The critical coupling of a confined well on the half-line

A particle on the half-line is kept in 0 < x < 1, with ψ(0) = 0 and ∂ψ/∂n = −4ψ at x = 1. It has H = p² − λv, with ħ = 1 and v = 1/x. Enclose the coupling λ₁ above which it has a negative level.

Bounds are rounded outwards (lower ones down, upper ones up), and β is rounded up. Gaps and percentages come from the rounded numbers as printed.

Writing ψ = xf(x) makes f a radial function in 3 dimensions, with ∇²f = f″ + 2f′/x and weight x². The wall sets f′(1) = −5f(1). Let G invert f ↦ −∇²f; here Gxⁿ = ((n + 7)/5 − xⁿ⁺²)/((n + 2)(n + 3)). Then 1/λ₁ is the top eigenvalue of the positive Birman–Schwinger operator K = Gv. The trace of K is (Gv)(0) = 3/5, so λ₁ ≥ 5/3 > 1.6666.

For f > 0 and g = Kf, −∇²g = vf, so Barta's inequality and the Rayleigh quotient of g give inf f/g ≤ λ₁ ≤ ∫vfg/∫vg². Integrals use ∫xⁿ = 1/(n + 3) with the weight.

With f = 1, vf = 1/x and g = (1/10)h, where h = 6 − 5x.
  (6 − 5x)(f/g − 5/3) = 25x/3 ≥ 0
  ∫vfh = 3 − 5/3 = 4/3
  ∫vh² = 18 − 20 + 25/4 = 17/4
So λ₁ ≥ 5/3 > 1.6666 and λ₁ ≤ 10·(4/3)/(17/4) = 160/51 < 3.1373.

With f = 6 − 5x, vf = 6/x − 5 and g = (1/30)h, where h = 73 − 90x + 25x².
  (73 − 90x + 25x²)(f/g − 180/73) = 5250x/73 − 4500x²/73 = x(5250/73 − 4500x/73) ≥ 0
  ∫vfh = 219 − 905/3 + 150 − 25 = 127/3
  ∫vh² = 5329/2 − 4380 + 5875/2 − 900 + 625/6 = 2557/6
So λ₁ ≥ 180/73 > 2.4657 and λ₁ ≤ 30·(127/3)/(2557/6) = 7620/2557 < 2.9801.

With f = 73 − 90x + 25x², vf = 73/x − 90 + 25x and g = (1/60)h, where h = 1568 − 2190x + 900x² − 125x³.
  (1568 − 2190x + 900x² − 125x³)(f/g − 139/50) = 524/25 + 3441x/5 − 1002x² + 695x³/2 = x(1 − x)(1309/2 − 695x/2) + 337x/10 + 524/25 ≥ 0
  ∫vfh = 57232 − 100330 + 75500 − 28975 + 5625 − 3125/7 = 60239/7
  ∫vh² = 1229312 − 2289280 + 1904625 − 866800 + 226250 − 225000/7 + 15625/8 = 9739367/56
So λ₁ ≥ 139/50 = 2.78 and λ₁ ≤ 60·(60239/7)/(9739367/56) < 2.9689.

By the trace, K's other eigenvalues are at most 3/5 − 9739367/28914720 ≤ 0.27 = β. This f has ∫vf² = 5329/2 − 4380 + 5875/2 − 900 + 625/6 = 2557/6, and Temple's inequality for K gives λ₁ ≥ (∫vfg − β∫vf²)/(∫vg² − β∫vfg) = (60239/420 − 0.27·(2557/6))/(9739367/201600 − 0.27·(60239/420)) > 2.9588.

So 2.9588 ≤ λ₁ ≤ 2.9689, a gap of 0.34% of λ₁ itself. Numerically (uncertified) λ₁ ≈ 2.96784. On the same scale the lower bounds 1.6666, 1.6666, 2.4657, 2.7800 and 2.9588 miss it by 44%, 44%, 17%, 6.3% and 0.30%, and the upper bounds 3.1373, 2.9801 and 2.9689 by 5.7%, 0.41% and 0.036%.